Building a superpotential for the Lennard-Jones (6,3) potential, one function at a time

In the continuum in three dimensions, H = −∇² + V(r) (ħ = 1, mass ½), with V(r) = 30(1/r⁶ − 2/r³). Bound the lowest level E with ℓ = 0 and with ℓ = 1 by factorizing H. Errors are relative to the binding energy.

Bounds are rounded outwards (lower ones down, upper ones up). Errors come from the printed numbers, unless stated otherwise.

For ℓ = 0 and any φ(r), let A = d/dr − 1/r + φ. On reduced radial functions H = A†A + L, where L = V + φ′ + 2φ/r − φ², so E ≥ inf L (Barta), as A†A ≥ 0. If the solution of Au = 0 has a finite norm and energy, it gives the upper bound ⟨L⟩. Maximizing inf L is a convex problem. Of 30 candidate terms, each step adds the one that does best and can be rounded and proved in interval arithmetic, with near ties going to the shorter formula. A few of the others, picked by rank, are compared with it, using unrounded and uncertified optima. The tables give each step's bounds, L at a few radii, and the time to round and prove the lower bound. Errors are measured from the middle of the node count's interval.

1. Alone, e^(−5r) leaves an error of 70%. Using r/(25 + r²) instead would make it about the same, and using r e^(−0.04r²) instead would make it about the same. With φ = −218e^(−5r), L = 30/r⁶ − 60/r³ − 436e^(−5r)/r + 1090e^(−5r) − 47524e^(−10r) ≥ −27.8, tightest at r ≈ 0.99.
2. Adding r e^(−0.04r²) removes 92% of the error. That gain would be 98% as large with r e^(−0.2r), 86% with e^(−0.2r) and 68% with 1/r³. With φ = −423e^(−5r) + 2r e^(−0.04r²), L = 30/r⁶ − 60/r³ + 6e^(−0.04r²) − 0.16r²e^(−0.04r²) − 4r²e^(−0.08r²) − 846e^(−5r)/r + 2115e^(−5r) + 1692r e^(−r(5 + 0.04r)) − 178929e^(−10r) ≥ −17.32, tightest at r ≈ 1.1 and 3.6.
3. Adding r/(25 + r²) removes 13% of the error. That gain would be 84% as large with r/√(25 + r²), 6.7% with a constant and under 1% with 1/r^(3/2). With φ = −428e^(−5r) + 4.5r e^(−0.04r²) − 58.9r/(25 + r²), φ′ = 2140e^(−5r) + (4.5 − 0.36r²)e^(−0.04r²) + 58.9(5 + r)(r − 5)/(25 + r²)² and L ≥ −17.2, tightest at r ≈ 0.70, 1.2, 3.1 and 11.
4. Adding r e^(−5r) removes 33% of the error. That gain would be 44% as large with r e^(−r²). With φ = −329e^(−5r) + 4.4r e^(−0.04r²) − 57r/(25 + r²) − 119r e^(−5r), φ′ = 1645e^(−5r) + (4.4 − 0.352r²)e^(−0.04r²) + 57(5 + r)(r − 5)/(25 + r²)² + 119(5r − 1)e^(−5r) and L ≥ −16.93, tightest at r ≈ 1.1.
5. Adding r e^(−0.25r²) removes 55% of the error. That gain would be 98% as large with r/√(4 + r²). With φ = −198e^(−5r) + 4r e^(−0.04r²) − 50r/(25 + r²) − 278r e^(−5r) + 0.5r e^(−0.25r²), φ′ = 990e^(−5r) + (4 − 0.32r²)e^(−0.04r²) + 50(5 + r)(r − 5)/(25 + r²)² + 278(5r − 1)e^(−5r) + 0.25(2 − r²)e^(−0.25r²) and L ≥ −16.63, tightest at r ≈ 0.89, 1.2 and 2.8.

A validated node count gives −16.382 < E < −16.381.
step | lower | error | upper | error | L(0.8) | L(0.99) | L(1.2) | L(1.5) | L(2) | time
1 | −27.8 | 70% | u ∉ L² | – | −8.7 | −27.8 | −23.2 | −14.7 | −7.0 | 8 ms
2 | −17.32 | 5.7% | u ∉ L² | – | −15.92 | −16.62 | −17.22 | −15.42 | −13.87 | 30 ms
3 | −17.2 | 5.0% | u ∉ L² | – | −15.03 | −15.91 | −17.18 | −16.04 | −15.08 | 40 ms
4 | −16.93 | 3.3% | u ∉ L² | – | −16.83 | −16.76 | −16.83 | −15.60 | −14.79 | 50 ms
5 | −16.63 | 1.5% | u ∉ L² | – | −15.34 | −16.49 | −16.61 | −16.35 | −15.99 | 80 ms

Refitting without one term multiplies the final unrounded error by 2.4 (e^(−5r)), 1.3 (r e^(−0.04r²)), 1.1 (r/(25 + r²)), 3.4 (r e^(−5r)) and 2.2 (r e^(−0.25r²)). At step 5 the dual optimum (uncertified), the lowest-energy distribution that these terms can't rule out, puts probabilities 0.1966, 0.7784, 0.0245 and 0.0005 at r ≈ 0.880, 1.27, 2.74 and 11.0. Its ⟨r⟩ ≈ 1.23 and ⟨V⟩ ≈ −21.9 compare with the true 1.23 and −21.9.

For ℓ = 1, L = V + φ′ + 4φ/r − φ².

1. Alone, r e^(−0.04r²) leaves an error of 63%. Using r/(25 + r²) instead would make it about the same, and using r e^(−0.2r) instead would make it about the same. With φ = 2r e^(−0.04r²), L = 30/r⁶ − 60/r³ + 10e^(−0.04r²) − 0.16r²e^(−0.04r²) − 4r²e^(−0.08r²) ≥ −24.3, tightest at r ≈ 1.0.
2. Adding e^(−5r) removes 70% of the error. That gain would be 72% as large with r e^(−5r). With φ = 2.15r e^(−0.04r²) − 337e^(−5r), L = 30/r⁶ − 60/r³ + 10.75e^(−0.04r²) − 0.172r²e^(−0.04r²) − 4.6225r²e^(−0.08r²) − 1348e^(−5r)/r + 1685e^(−5r) + 1449.1r e^(−r(5 + 0.04r)) − 113569e^(−10r) ≥ −17.7, tightest at r ≈ 0.98 and 3.7.
3. Adding r e^(−0.25r²) removes 84% of the error. That gain would be 97% as large with r/(4 + r²). With φ = 1.93r e^(−0.04r²) − 394e^(−5r) + r e^(−0.25r²), φ′ = 0.0772(25 − 2r²)e^(−0.04r²) + 1970e^(−5r) + (1 − 0.5r²)e^(−0.25r²) and L ≥ −15.37, tightest at r ≈ 1.2 and 3.1.

A validated node count gives −14.924 < E < −14.923.
step | lower | error | upper | error | L(0.8) | L(1) | L(1.2) | L(1.5) | L(2) | time
1 | −24.3 | 63% | u ∉ L² | – | 4.5 | −24.2 | −20.6 | −13.9 | −10.7 | 9 ms
2 | −17.7 | 19% | u ∉ L² | – | −12.6 | −17.6 | −15.9 | −12.9 | −11.7 | 20 ms
3 | −15.37 | 3.0% | u ∉ L² | – | −14.75 | −14.72 | −15.35 | −14.70 | −14.23 | 40 ms

At step 3 the dual optimum (uncertified), the lowest-energy distribution that these terms can't rule out, puts probabilities 0.036, 0.930 and 0.034 at r ≈ 0.745, 1.20 and 3.16. Its ⟨r⟩ ≈ 1.25 and ⟨V⟩ ≈ −21.9 compare with the true 1.25 and −21.6.